H₇⁶⁺ as a centred octahedron: a lower bound from the local energy of a combination of Slater functions

An electron moves around these fixed nuclei, with positions (x, y, z) in bohr:
  1: charge 1 at (0, 0, 0)
  2: charge 1 at (1.6, 0, 0)
  3: charge 1 at (0, 1.6, 0)
  4: charge 1 at (−1.6, 0, 0)
  5: charge 1 at (0, −1.6, 0)
  6: charge 1 at (0, 0, 1.6)
  7: charge 1 at (0, 0, −1.6)
E is the ground-state energy. In atomic units, without the constant repulsion between the nuclei, H = −∇²/2 + V, where V is the sum over the nuclei of −(charge)/(distance from the nucleus). Write Δ for ∇².
A variational calculation with many Gaussians gives E ≈ −4.1169 (computed). The task is to prove a lower bound without a basis set.

Terms that are alike share a coefficient, and are written as sums:
  Σ is over all the nuclei
  Σ_A is over nucleus 1
  Σ_B is over nuclei 2, 3, 4, 5, 6 and 7
  Σ_K is over the pairs (1, 2), (1, 3), (1, 4), (1, 5), (1, 6) and (1, 7), 1.6 apart
  Σ_L is over the pairs (2, 3), (2, 5), (2, 6), (2, 7), (3, 4), (3, 6), (3, 7), (4, 5), (4, 6), (4, 7), (5, 6) and (5, 7), 2.3 apart
Inside a sum, a is the electron's distance from the first nucleus and b from the second. So |∇a| = 1 and Δa = 2/a, and c = ∇a·∇b is the cosine of the angle between the directions to the two nuclei. Also r² = x² + y² + z².

For a positive function P, which may have cusps but no kink across a surface, the local energy of φ = P is
  W = Hφ/φ = V − ΔP/(2P).
For any state ψ, integration by parts gives ⟨ψ|H − W|ψ⟩ = ∫|∇ψ − ψ∇φ/φ|²/2 ≥ 0, so E ≥ inf W (Barta's inequality). If P is a linear combination of fixed functions, W ≥ a given bound is one linear constraint on the coefficients for each point, so the best bound comes from linear programs, and needs no integrals. Only a few constraints are active. Adding a multiple of f to P changes W at the rate ((V − W)f − Δf/2)/P. The sum of these rates, weighted by the active constraints' Lagrange multipliers, is the rate at which the best bound starts to change, so it gives the coefficient's sign. The exception is an f that outgrows P far away, as a negative coefficient would then make P negative. Limits are for ε → 0⁺. Where W diverges, the constraint is that its leading coefficient is not negative, and the rates are those of that coefficient. The rates use the printed coefficients. Multipliers and optimized values are only computed. The multipliers add up to 1, apart from those where W diverges, and negligible ones are left out. “Proved” means that P > 0 and W ≥ the bound were verified for all configurations by interval arithmetic on boxes, with 1/r as a coordinate far away, and with each pole bounded through its coefficient. Proved bounds are rounded down, and the gaps and their percentages come from the bounds and E as printed.

Far away, W tends to −k²/2 if P falls off as exp(−kr), so the bound can only approach E if k ≤ √(−2E) ≈ 2.87. Start with equal orbitals on all the nuclei, P = Σ(exp(−2.7a)). At a nucleus, W has a pole with coefficient 2.7/P minus the charge. For one nucleus of each kind:
  nucleus 1: P ≈ 1.080, coefficient 1.500
  nucleus 2: P ≈ 1.022, coefficient 1.642
No pole is negative, and E ≥ −5.93 is proved, which leaves a gap of 1.8 to the computed E. W is lowest at (0.6, 0.6, 0.6), 1.0 from nucleus 1, which is constraint (1).

Each new term comes from a scan of simple ones, with exponents and constants sized from the variational calculation. Every candidate in turn is added, with all the coefficients roughly optimized, and is set aside if that fails or makes them very large. One of the rest is picked by how close its bound comes to the computed E, with a penalty for a long formula. The other candidates shown are sampled afterwards, favouring those that gain, but leaving out any that beat it or nearly tie. Pairs of the candidates shown are tried too, though some may be skipped. A pair is kept only if it looks clearly better than those tried that include the term picked and have no tiny coefficient. The search also tries dropping a term that it added earlier. These tries are reported only when they are adopted.

Round 1. About 70 candidates are tried for a term βf, including these:
  f = Σ_K((a + b) exp(−1.35a − 1.35b)), Δf = Σ_K((2/a − 2.7(a + b)/a + 2/b − 2.7(a + b)/b − 5.4(1 + c) + 3.645(1 + c)(a + b)) exp(−1.35a − 1.35b)). It outgrows P far away, so β ≥ 0.
  f = Σ_L((a − b)² exp(−1.35a − 1.35b)), Δf = Σ_L((4(a − b)/a − 2.7(a − b)²/a − 4(a − b)/b − 2.7(a − b)²/b + 4(1 − c) + 3.645(1 + c)(a − b)²) exp(−1.35a − 1.35b)).
  f = Σ_K(ab exp(−1.35a − 1.35b)), Δf = Σ_K((2a/b + 2b/a − 2.7a(2 + c) − 2.7b(2 + c) + 2c + 3.645ab(1 + c)) exp(−1.35a − 1.35b)). It outgrows P far away, so β ≥ 0.
One more from the sample is left out, because its weighted sum of rates is unreliable.
With all the coefficients optimized again:
  f | rate at (1) | best β | bound
  Σ_K((a + b) exp(−1.35a − 1.35b)) | 5.1 | 4.8 | −4.42
  Σ_L((a − b)² exp(−1.35a − 1.35b)) | −1.7 | −0.18 | −5.65
  Σ_K(ab exp(−1.35a − 1.35b)) | 4.0 | 0.88 | −4.87
Keep Σ_K((a + b) exp(−1.35a − 1.35b)), so that P = Σ(exp(−2.7a)) + β Σ_K((a + b) exp(−1.35a − 1.35b)).
With β = 5, E ≥ −4.42 is proved, which leaves a gap of 0.30.
At the optimum, the active constraint is:
  (1) (0, 1.1, 0), 0.50 from nucleus 3: multiplier 1

Round 2. About 70 candidates are tried for a term γf, including these:
  f = Σ_A(a exp(−2.7a)), Δf = Σ_A((2/a − 10.8 + 7.29a) exp(−2.7a)).
  f = Σ_L(exp(−1.35a − 1.35b)/(a + b)), Δf = Σ_L((−2.7/(a(a + b)) − 2.7/(b(a + b)) + 3.645(1 + c)/(a + b) − 2/(a(a + b)²) − 2/(b(a + b)²) + 5.4(1 + c)/(a + b)² + 4(1 + c)/(a + b)³) exp(−1.35a − 1.35b)).
  f = Σ_K(exp(−1.35a − 1.35b)/(a + b)), Δf = Σ_K((−2.7/(a(a + b)) − 2.7/(b(a + b)) + 3.645(1 + c)/(a + b) − 2/(a(a + b)²) − 2/(b(a + b)²) + 5.4(1 + c)/(a + b)² + 4(1 + c)/(a + b)³) exp(−1.35a − 1.35b)).
  f = Σ_K(exp(−2a − 2b)), Δf = Σ_K((−4/a − 4/b + 8 + 8c) exp(−2a − 2b)).
  f = Σ_B(a exp(−2.7a)), Δf = Σ_B((2/a − 10.8 + 7.29a) exp(−2.7a)).
With all the coefficients optimized again:
  f | rate at (1) | best γ | bound
  Σ_A(a exp(−2.7a)) | −0.012 | −4.0 | −4.383
  Σ_L(exp(−1.35a − 1.35b)/(a + b)) | 0.045 | 3.5 | −4.337
  Σ_K(exp(−1.35a − 1.35b)/(a + b)) | 0.12 | 6.4 | −4.154
  Σ_K(exp(−2a − 2b)) | 0.066 | 11 | −4.159
  Σ_B(a exp(−2.7a)) | 0.084 | 0.96 | −4.357
Keep Σ_K(exp(−1.35a − 1.35b)/(a + b)), so that P = Σ(exp(−2.7a)) + β Σ_K((a + b) exp(−1.35a − 1.35b)) + γ Σ_K(exp(−1.35a − 1.35b)/(a + b)).
With γ = 6 and β = 11.7, E ≥ −4.156 is proved, which leaves a gap of 0.039.
At the optimum, the active constraints are:
  (1) (0.5, 0.5, 0.5), 0.87 from nucleus 1: multiplier 0.75
  (2) (0, 0.2, 1.3), 0.36 from nucleus 6: multiplier 0.25

Round 3. About 70 candidates are tried for a term δf, including these:
  f = Σ_K(exp(−2.7a)/(1 + b)), Δf = Σ_K((−5.4/(a(1 + b)) + 7.29/(1 + b) − 2/(b(1 + b)²) + 5.4c/(1 + b)² + 2/(1 + b)³) exp(−2.7a)).
  f = Σ_B(a exp(−4a)), Δf = Σ_B((2/a − 16 + 16a) exp(−4a)).
  f = Σ_K(exp(−2.7a − 1.35b)), Δf = Σ_K((−5.4/a − 2.7/b + 1.8225(5 + 4c)) exp(−2.7a − 1.35b)).
  f = Σ_L(ab exp(−1.35a − 1.35b)), Δf = Σ_L((2a/b + 2b/a − 2.7a(2 + c) − 2.7b(2 + c) + 2c + 3.645ab(1 + c)) exp(−1.35a − 1.35b)). It outgrows P far away, so δ ≥ 0.
  f = Σ_K(exp(−1.35a − 2.7b)), Δf = Σ_K((−2.7/a − 5.4/b + 1.8225(5 + 4c)) exp(−1.35a − 2.7b)).
  f = Σ_K(exp(−0.54a − 2.16b)), Δf = Σ_K((−1.08/a − 4.32/b + 0.2916(17 + 8c)) exp(−0.54a − 2.16b)).
With all the coefficients optimized again:
  f | rates at (1), (2) | weighted sum | best δ | bound
  Σ_K(exp(−2.7a)/(1 + b)) | −0.044, −0.037 | −0.042 | −0.13 | −4.149
  Σ_B(a exp(−4a)) | −0.011, 0.084 | 0.013 | 0.32 | −4.151
  Σ_K(exp(−2.7a − 1.35b)) | −0.017, −0.0011 | −0.013 | −0.49 | −4.148
  Σ_L(ab exp(−1.35a − 1.35b)) | 0.0080, −0.11 | −0.022 | no gain (meaning under about 1% of what is left to gain)
  Σ_K(exp(−1.35a − 2.7b)) | −0.0079, 0.064 | 0.010 | 1.1 | −4.145
  Σ_K(exp(−0.54a − 2.16b)) | −0.020, 0.13 | 0.018 | 0.47 | −4.147
Keep Σ_K(exp(−1.35a − 2.7b)), so that P = Σ(exp(−2.7a)) + β Σ_K((a + b) exp(−1.35a − 1.35b)) + γ Σ_K(exp(−1.35a − 1.35b)/(a + b)) + δ Σ_K(exp(−1.35a − 2.7b)).
With δ = 1.1, γ = 6 and β = 13.5, E ≥ −4.146 is proved, which leaves a gap of 0.029.
At the optimum, the active constraints are:
  (1) (0.5, 0.5, 0.5), 0.87 from nucleus 1: multiplier 0.84
  (2) (1.3, 0, 0.2), 0.36 from nucleus 2: multiplier 0.11
  (3) (0.06, 0.06, 0.06), 0.10 from nucleus 1: multiplier 0.05

Round 4. So far k = 2.7. Try other values in P = Σ(exp(−ka)) + β Σ_K((a + b) exp(−0.5ka − 0.5kb)) + γ Σ_K(exp(−0.5ka − 0.5kb)/(a + b)) + δ Σ_K(exp(−0.5ka − kb)), optimizing the coefficients for each:
  k = 2: −4.3741
  k = 2.2: set aside (meaning that the optimization failed, or made a coefficient far larger)
  k = 2.4: set aside
  k = 2.6: set aside
  k = 2.7: −4.1448
  k = 2.8: set aside
So k stays at 2.7.

Round 5. About 60 candidates are tried for a term ηf, including these:
  f = Σ_A(a³ exp(−2.7a)), Δf = Σ_A((12a − 21.6a² + 7.29a³) exp(−2.7a)). It outgrows P far away, so η ≥ 0.
  f = Σ_B(a exp(−10a)), Δf = Σ_B((2/a − 40 + 100a) exp(−10a)).
  f = Σ_K(b² exp(−2.7a)), Δf = Σ_K((6 − 5.4b²/a + 7.29b² − 10.8bc) exp(−2.7a)). It outgrows P far away, so η ≥ 0.
  f = Σ_B(exp(−2.7a)/(1 + a)), Δf = Σ_B((−5.4/(a(1 + a)) + 7.29/(1 + a) − 2/(a(1 + a)²) + 5.4/(1 + a)² + 2/(1 + a)³) exp(−2.7a)).
  f = Σ_K(a² exp(−2.7b)), Δf = Σ_K((6 − 5.4a²/b + 7.29a² − 10.8ac) exp(−2.7b)). It outgrows P far away, so η ≥ 0.
  f = Σ_K((a + b)² exp(−1.35a − 1.35b)), Δf = Σ_K((4(a + b)/a − 2.7(a + b)²/a + 4(a + b)/b − 2.7(a + b)²/b + 4(1 + c) − 10.8(1 + c)(a + b) + 3.645(1 + c)(a + b)²) exp(−1.35a − 1.35b)). It outgrows P far away, so η ≥ 0.
  f = Σ_A(a exp(−2.7a)).
With all the coefficients optimized again:
  f | rates at (1), (2), (3) | weighted sum | best η | bound
  Σ_A(a³ exp(−2.7a)) | 0.0014, −0.0069, −0.023 | −0.00073 | no gain
  Σ_B(a exp(−10a)) | −0.000040, −0.0071, −0.0000034 | −0.00081 | no gain
  Σ_K(b² exp(−2.7a)) | −0.18, −0.32, 8.4 | 0.23 | 0.078 | −4.1373
  Σ_B(exp(−2.7a)/(1 + a)) | −0.018, 0.082, −0.022 | −0.0072 | −0.22 | −4.1435
  Σ_K(a² exp(−2.7b)) | −0.060, −0.33, −0.015 | −0.087 | no gain
  Σ_K((a + b)² exp(−1.35a − 1.35b)) | 0.038, −0.19, −0.70 | −0.024 | no gain
  Σ_A(a exp(−2.7a)) | 0.0068, −0.013, −0.25 | −0.0082 | −0.32 | −4.1436
Keep Σ_K(b² exp(−2.7a)), so that P = Σ(exp(−2.7a)) + β Σ_K((a + b) exp(−1.35a − 1.35b)) + γ Σ_K(exp(−1.35a − 1.35b)/(a + b)) + δ Σ_K(exp(−1.35a − 2.7b)) + η Σ_K(b² exp(−2.7a)).
With η = 0.08, δ = 5, γ = 5.3 and β = 18.5, E ≥ −4.138 is proved, which leaves a gap of 0.021.

In all, P = Σ(exp(−2.7a)) + 18.5 Σ_K((a + b) exp(−1.35a − 1.35b)) + 5.3 Σ_K(exp(−1.35a − 1.35b)/(a + b)) + 5 Σ_K(exp(−1.35a − 2.7b)) + 0.08 Σ_K(b² exp(−2.7a))
gives E ≥ −4.138. The gap is 0.51% of the binding energy, −E.